Torsional levels of 3-methylphenol

Let φ be the C(on the substituted side)–C–O–H dihedral angle of 3-methylphenol (SMILES Cc1cccc(O)c1). In cm⁻¹, on 2π-periodic functions,

H = −F d²/dφ² + V, F = 21, V = 600 + 2 cos φ − 625 cos 2φ − 3 cos 3φ + 26 cos 4φ.

V was fitted to MP2/def2-TZVP energies along a relaxed scan (rms error 0.7 cm⁻¹), and F to the inverse reduced moment of inertia; the rounded numbers define H. Let E₀ < E₁ < … be the levels whose states are even in φ. Bound the ground level E₀ and the spacings above it, and find what they prove about the shape of 3-methylphenol. All claims are about this model, not about experiment.

Bounds, including derived ones, the tabulated min U and any figure marked "at least", are rounded outwards (lower ones down, upper ones up). Percentages come from the printed numbers.

Between 0° and 180°, V peaks at 90° (1251.0). The well at 0° has V = 0.00 and V″ = 2109.0, so its harmonic quantum is √(2·21·2109.0) = 297.62 and its harmonic ground level 148.81. The well at 180° has V = 2.00 and V″ = 2059.0, so its harmonic quantum is √(2·21·2059.0) = 294.07 and its harmonic ground level 149.04.

For any S(φ), Barta's inequality with exp S gives E₀ ≥ min U, where U = V − 21(S″ + S′²). A cosine series S makes U a polynomial in cos φ, whose minimum is checked by Sturm's theorem.

S = 0.08 cos φ + 1.65 cos 2φ gives U ≈ 485.6 − 1.9 cos φ − 486.3 cos 2φ + 2.5 cos 3φ + 140.3 cos 4φ, with the minima 134.6 at 15° and 134.6 at 166°.

S = 0.191 cos φ + 2.1992 cos 2φ − 0.0159 cos 3φ − 0.12283 cos 4φ gives a U with the minima 144.47 at 0°, 144.46 at 26°, 144.47 at 160° and 144.46 at 180°.

S = 0.40694 cos φ + 2.42894 cos 2φ − 0.06121 cos 3φ − 0.20954 cos 4φ + 0.007765 cos 5φ + 0.01475 cos 6φ gives a U with the minima 145.722 at 11°, 145.720 at 34°, 145.721 at 155° and 145.723 at 180°.

cosines in S | best min U found | distance to the upper bound 146.053130, relative to the zero-point energy 146 | time
1 | 0.0 | 100% | 60 ms
2 | 134.5 | 7.9% | 100 ms
3 | 134.5 | 7.9% | 100 ms
4 | 144.4 | 1.1% | 200 ms
6 | 145.72 | 0.23% | 300 ms
8 | 145.981 | 0.049% | 500 ms
12 | 146.0518 | 0.00091% | 1.4 s

Excited levels need another argument. Keep cos mφ for m ≤ M. Within the omitted waves H ≥ 21m², and only the first 4 of them couple back, so a finite matrix bounds every level from below. That floor passes E₁ only from m ≈ √(146.5/21) = 2.6. The upper ends are Ritz values, and the results after this table use M = 16. Rows that would repeat the one above are left out.

M | E₀ | E₁ | time
4 | [115, 152] | [140, 165] | 6 ms
8 | [146.048, 146.066] | [146.500, 146.516] | 7 ms
12 | [146.053129, 146.053130] | [146.504624, 146.504625] | 9 ms

In this table Barta's bound with 4 cosines is passed at M = 8. The lowest harmonic level, 148.81, is too high by at least 2.7.

With E₁ in [146.504624, 146.504625], the spacing E₁ − E₀ is 0.45149 to 0.45150. The same truncation works in the other sector, where the bounds are subtracted before rounding. Among sin mφ, the lowest level is 283.13 to 283.14 above E₀. E₀ is about 1104.9 below the lowest peak, at 90°.

Which levels belong to the well at 180°? A Ritz vector's residual, over the certified distance to the neighbouring levels, bounds the error in any probability (Davis–Kahan), here by 0.0003. The weights from 90° to 180°, with its symmetric images, are:

level | energy | weight
E₀ | [146.053129, 146.053130] | ≤ 0.001
E₁ | [146.504624, 146.504625] | ≥ 0.999

So E₁ is the first of these levels to lie mostly in that range, and it is below the well's rim, 1251.0. That conformer of 3-methylphenol is 0.45149 to 0.45150 cm⁻¹ above the ground level. Against the well at 0°, the minima alone would say 2.00, and the harmonic levels 0.23.

Gaps and ratios use the printed bounds unless stated. Intermediate decimals and uncertified values are each rounded from full precision.